Building a superpotential for a power plus a logarithm in two dimensions, one function at a time

In the continuum in two dimensions, H = −∇² + V(r) (ħ = 1, mass ½), with V(r) = √r + ln r. Bound the lowest level E with m = 0 and with |m| = 2 by factorizing H. Errors are relative to the kinetic energy.

Bounds are rounded outwards (lower ones down, upper ones up). Errors come from the printed numbers, unless stated otherwise.

For m = 0 and any φ(r), let A = d/dr − 1/(2r) + φ. On reduced radial functions H = A†A + L, where L = V + φ′ + φ/r − φ², so E ≥ inf L (Barta), as A†A ≥ 0. If the solution of Au = 0 has a finite norm and energy, it gives the upper bound ⟨L⟩. Maximizing inf L is a convex problem. Of 28 candidate terms, each step adds the one that does best and can be rounded and proved in interval arithmetic, with near ties going to the shorter formula. A few of the others, picked by rank, are compared with it, using unrounded and uncertified optima. The tables give each step's bounds, L at a few radii, and the time to round and prove the lower bound. Errors are measured from the middle of the node count's interval.

1. Alone, r^(1/4) leaves an error of 36%. Using a constant instead would make it 2.2 times as large, and using 1/(5 + r) instead would make it 2.7 times as large. With φ = 0.9r^(1/4), L = 1.125/r^(3/4) + 0.19√r + ln r ≥ 1.272, tightest at r ≈ 0.72. Here u = √r exp(−0.72r^(5/4)).
2. Adding r/√(4 + r²) removes 76% of the error. That gain would be 99.9% as large with r e^(−0.5r), 9.3% with 1/(2 + r) and under 1% with 1/√r. With φ = 0.55r^(1/4) + 0.78r/√(4 + r²), L = 0.6875/r^(3/4) + 0.6975√r + ln r + 1.56/√(4 + r²) − 0.858r^(5/4)/√(4 + r²) − 0.6084r²/(4 + r²) − 0.78r²/(4 + r²)^(3/2) ≥ 1.476, tightest at r ≈ 0.47 and 2.0. Here u = √r exp(−0.44r^(5/4) − 0.78√(4 + r²)).
3. Adding r e^(−2r) removes 90% of the error. That gain would be 83% as large with r/√(0.25 + r²), 8.0% with 1/(0.5 + r) and under 1% with 1/√r. With φ = 0.16r^(1/4) + 1.351r/√(4 + r²) + 0.757r e^(−2r), L = 0.2/r^(3/4) + 0.9744√r + ln r + 2.702/√(4 + r²) − 0.43232r^(5/4)/√(4 + r²) − 1.825201r²/(4 + r²) − 1.351r²/(4 + r²)^(3/2) + 1.514e^(−2r) − 1.514r e^(−2r) − 0.24224r^(5/4) e^(−2r) − 2.045414r²e^(−2r)/√(4 + r²) − 0.573049r²e^(−4r) ≥ 1.5355, tightest at r ≈ 0.15, 0.77 and 1.7.
4. Adding r/(0.04 + r²) removes 32% of the error. That gain would be 47% as large with r/√(0.25 + r²). With φ = 0.11r^(1/4) + 1.429r/√(4 + r²) + 0.818r e^(−2r) + 0.0052r/(0.04 + r²), φ′ = 0.0275/r^(3/4) + 5.716/(4 + r²)^(3/2) + 0.818(1 − 2r)e^(−2r) − 0.13(1 + 5r)(5r − 1)/(1 + 25r²)² and L ≥ 1.5376, tightest at r ≈ 0.64 and 1.8.

A validated node count gives 1.5419822 < E < 1.5419823, with a kinetic energy near 0.743.
step | lower | error | upper | error | L(0.07) | L(0.42) | L(0.93) | L(1.7) | L(3) | time
1 | 1.272 | 36% | 1.560 | 2.4% | 5.658 | 1.412 | 1.299 | 1.534 | 1.921 | 9 ms
2 | 1.476 | 8.9% | 1.5447 | 0.37% | 3.340 | 1.482 | 1.507 | 1.482 | 1.530 | 40 ms
3 | 1.5355 | 0.87% | 1.542070 | 0.012% | 1.6175 | 1.5416 | 1.5361 | 1.5356 | 1.6045 | 90 ms
4 | 1.5376 | 0.59% | 1.542057 | 0.010% | 1.5449 | 1.5393 | 1.5398 | 1.5380 | 1.6013 | 0.1 s

Refitting without one term multiplies the final unrounded error by ∞ (r^(1/4)), 16 (r/√(4 + r²)), 7.1 (r e^(−2r)) and 1.5 (r/(0.04 + r²)). At step 4 the dual optimum (uncertified), the lowest-energy distribution that these terms can't rule out, puts probabilities 0.0383, 0.5904 and 0.3713 at r ≈ 0.0864, 0.604 and 1.82. Its ⟨r⟩ ≈ 1.04 and ⟨V⟩ ≈ 0.802 compare with the true 1.03 and 0.799.

For |m| = 2, L = V + φ′ + 5φ/r − φ².

1. Alone, r^(1/4) leaves an error of 9.4%. Using a constant instead would make it 2.0 times as large, and using 1/(10 + r) instead would make it 2.9 times as large. With φ = 0.74r^(1/4), L = 3.885/r^(3/4) + 0.4524√r + ln r ≥ 3.581, tightest at r ≈ 2.7. Here u = r^(5/2) exp(−0.592r^(5/4)).
2. Adding r e^(−0.1r) removes 95% of the error. That gain would be 99% as large with r/√(25 + r²). With φ = 0.34r^(1/4) + 0.2358r e^(−0.1r), L = 1.785/r^(3/4) + 0.8844√r + ln r + 1.4148e^(−0.1r) − 0.02358r e^(−0.1r) − 0.160344r^(5/4) e^(−0.1r) − 0.05560164r²e^(−0.2r) ≥ 3.6635, tightest at r ≈ 2.0 and 4.1. Here u = r^(5/2) exp(−0.272r^(5/4) + 23.58e^(−0.1r) + 2.358r e^(−0.1r)).
3. Adding r e^(−r²) removes 54% of the error. That gain would be 72% as large with r/(4 + r²). With φ = 0.334r^(1/4) + 0.2383r e^(−0.1r) − 0.05r e^(−r²), L = 1.7535/r^(3/4) + 0.888444√r + ln r + 1.4298e^(−0.1r) − 0.02383r e^(−0.1r) − 0.1591844r^(5/4) e^(−0.1r) − 0.05678689r²e^(−0.2r) − 0.3e^(−r²) + 0.0334r^(5/4) e^(−r²) + 0.1r²e^(−r²) + 0.02383r²e^(−r(0.1 + r)) − 0.0025r²e^(−2r²) ≥ 3.6657, tightest at r ≈ 2.2 and 4.0.

A validated node count gives 3.6675820 < E < 3.6675821, with a kinetic energy near 0.926.
step | lower | error | upper | error | L(0.9) | L(2) | L(2.9) | L(4) | L(6) | time
1 | 3.581 | 9.4% | 3.6754 | 0.84% | 4.528 | 3.643 | 3.583 | 3.665 | 3.913 | 9 ms
2 | 3.6635 | 0.44% | 3.667643 | 0.0066% | 3.7730 | 3.6637 | 3.6656 | 3.6636 | 3.6933 | 40 ms
3 | 3.6657 | 0.20% | 3.667609 | 0.0029% | 3.6794 | 3.6663 | 3.6669 | 3.6658 | 3.6955 | 80 ms

These factorizations alone put the excitation energy between 2.1236 and 2.1301.